Bounds on the magnetization curve of the spin-1 Heisenberg antiferromagnet on the deltoidal trihexagonal lattice, J = (1/4, 1)

Spins 1 sit on the infinite deltoidal trihexagonal lattice (the dual of the tiling 3.4.6.4). Its 2D cell has six sites (A, B1 to B3, C1, C2), and B1(−1,1) is B1 shifted by (−1,1) cells. Each cell's twelve bonds form two symmetry classes:
class 1, J₁ = 1/4: A–B1, A–B1(−1,1), A–B2, A–B2(−1,0), A–B3, A–B3(0,1) (making a connected net)
class 2, J₂ = 1: B1–C1, B1–C2, B2–C1(0,1), B2–C2, B3–C1, B3–C2(−1,0) (making a connected net)
H = Σ J Sᵢ·Sⱼ − h Σ Sᶻᵢ counts each bond once, with ħ = 1. Bound the ground-state energy per site e at every h ≥ 0, and the field h* at which all spins become polarized.

Decimal bounds and ranges are rounded outwards (lower ends down, upper ends up). Gaps come from the rounded bounds.

Let c₁, c₂ be the mean of ⟨S·S⟩ over each class, and m that of ⟨Sᶻ⟩, which by site letter is m = (1/6)m(A) + (1/2)m(B) + (1/3)m(C). Then e = (1/4)c₁ + c₂ − hm. A piece with total spin T has Tᶻ ≤ T, so any rising line under its levels, plotted against T, is an operator inequality in Tᶻ. Averaged over the piece's symmetry copies, it holds for these means in any state. S₁, S₂, … are a piece's spins as listed, and a sum of spins shares its letter with its quantum number.

The bond A–B1 has levels −2, −1, 1 at T = 0, 1, 2, so c₁ ≥ max[−2, m(A) + m(B) − 2, 2m(A) + 2m(B) − 3].
The bond B1–C1 likewise gives c₂ ≥ max[−2, m(B) + m(C) − 2, 2m(B) + 2m(C) − 3].
(a) On the three-arm star {C1, B1, B3, B2(0,−1)}, K = S₂+S₃+S₄ and T = S₁+K give S₁·K = (1/2)T(T+1) − (1/2)K(K+1) − 1. Its lowest level for each T is −2, −3, −4, −1, 3 at T = 0, 1, 2, 3, 4, and Tᶻ averages to 3m(B) + m(C). So
  3c₂ ≥ max[−4, 9m(B) + 3m(C) − 10, 12m(B) + 4m(C) − 13].
(b) On the square {A, C1, B1, B3} (opposite corners first), K = S₁+S₂, L = S₃+S₄ and T = K+L give K·L = (1/2)T(T+1) − (1/2)L(L+1) − (1/2)K(K+1). Its lowest level for each T is −6, −5, −3, 0, 4 at T = 0, 1, 2, 3, 4, and Tᶻ averages to m(A) + 2m(B) + m(C). So
  2c₁ + 2c₂ ≥ max[−6, m(A) + 2m(B) + m(C) − 6, 2m(A) + 4m(B) + 2m(C) − 7, 3m(A) + 6m(B) + 3m(C) − 9, 4m(A) + 8m(B) + 4m(C) − 12].
(c) On the four-arm star {B1, A, C1, C2, A(1,−1)}, K = S₂+S₃+S₄+S₅ and T = S₁+K give S₁·K = (1/2)T(T+1) − (1/2)K(K+1) − 1. Its lowest level for each T is −2, −3, −4, −5, −1, 4 at T = 0, 1, 2, 3, 4, 5, and Tᶻ averages to 2m(A) + m(B) + 2m(C). So
  2c₁ + 2c₂ ≥ max[−5, 8m(A) + 4m(B) + 8m(C) − 17, 10m(A) + 5m(B) + 10m(C) − 21].

Minimizing e under these, with c₁ ≤ 1, c₂ ≤ 1, |m(A)| ≤ 1, |m(B)| ≤ 1 and |m(C)| ≤ 1, gives a broken line:
h | optimal c₁, c₂ | optimal m(A), m(B), m(C) | e ≥
0 to 3/2 | −7/6, −4/3 | 2/3, −1/3, 1 | −13/8 − (5/18)h
3/2 to 9/4 | −1/6, −4/3 | 1, 1/3, 1/3 | −11/8 − (4/9)h
9/4 to 27/8 | 1/3, −4/3 | 1, 2/3, 0 | −5/4 − (1/2)h
27/8 to 99/20 | 1/2, −1 | 1, 2/3, 1/3 | −7/8 − (11/18)h
99/20 to 27/5 | 5/9, −5/9 | 1, 7/9, 4/9 | −5/12 − (19/27)h
27/5 to 17/3 | 2/3, −1/3 | 1, 5/6, 1/2 | −1/6 − (3/4)h
above 17/3 | 1, 1 | 1, 1, 1 | 5/4 − h
As e is concave in h, and its slope is at least −1, only the corners need proof, each by a positive combination of the inequalities. For example:
  h = 0: e = (3/4)c₂ + (1/4)(c₁ + c₂) ≥ −1 − 5/8 = −13/8
  h = 27/8: e = (3/16)(−m(A)) + (21/32)(c₂ − m(B) − m(C)) + (3/32)(c₂ − 3m(B) − m(C)) + (1/8)(2c₁ + 2c₂ − 3m(A) − 6m(B) − 3m(C)) ≥ −3/16 − 21/16 − 5/16 − 9/8 = −47/16
  h = 17/3: e = (4/9)(−m(A)) + (1/4)(c₁ − 2m(A) − 2m(B)) + (5/6)(c₂ − 2m(B) − 2m(C)) + (1/18)(3c₂ − 12m(B) − 4m(C)) ≥ −4/9 − 3/4 − 5/2 − 13/18 = −53/12

Trial states give upper bounds. In the cone state the spins have azimuth 0° at A, 180° at B1, 180° at B2, 180° at B3, 0° at C1, 0° at C2 in every cell, and one polar angle θ. So e ≤ −(5/4) sin²θ + (5/4) cos²θ − h cos θ, which is least at cos θ = (1/5)h, up to 1.
State 1 has A, C1 and C2 down and the rest up: c₁ = −1, c₂ = −1 and m = 0, so e ≤ −5/4.
State 2 has all spins up: c₁ = 1, c₂ = 1 and m = 1, so e ≤ 5/4 − h.

The pieces are added one at a time below. Gaps are relative to 1.250, the size of the trial energy at h = 0. The last column is what the inequalities allow once e is at most the trial energy, before that is rounded.
h | e ≥ from bonds | with (a) | with (b) | with (c) | e ≤ | gap | m over its saturated value
0 | −2.500 | −1.834 | −1.750 | −1.625 | −1.250 (state 1) | 30% | ≤ 0.50
1 | −2.500 | −2.056 | −1.903 | −1.903 | −1.350 (cone) | 44% | ≤ 0.65
2 | −2.584 | −2.362 | −2.264 | −2.264 | −1.650 (cone) | 49% | 0.01 to 0.76
3 | −2.750 | −2.750 | −2.750 | −2.750 | −2.150 (cone) | 48% | 0.17 to 0.85
4 | −3.417 | −3.362 | −3.320 | −3.320 | −2.850 (cone) | 38% | 0.32 to 0.94
5 | −4.084 | −3.973 | −3.936 | −3.936 | −3.750 (state 2) | 15% | 0.50 to 1.00

Above h = 17/3 the lower bound equals the polarized state's energy, so h* ≤ 17/3. The cone is lower than that state up to h = 5. Small tilts εu, with u = 1, −3, −3, −3, 4, 4 on A, B1, B2, B3, C1, C2, do better. As Σ(uᵢ − uⱼ)² is 96 and 294 by class, they change a cell's energy by ε²/2 times hΣSᵢuᵢ² − ΣJSᵢSⱼ(uᵢ − uⱼ)² = 60h − 318, which is negative for h < 53/10. So 5.300 ≤ h* ≤ 5.667.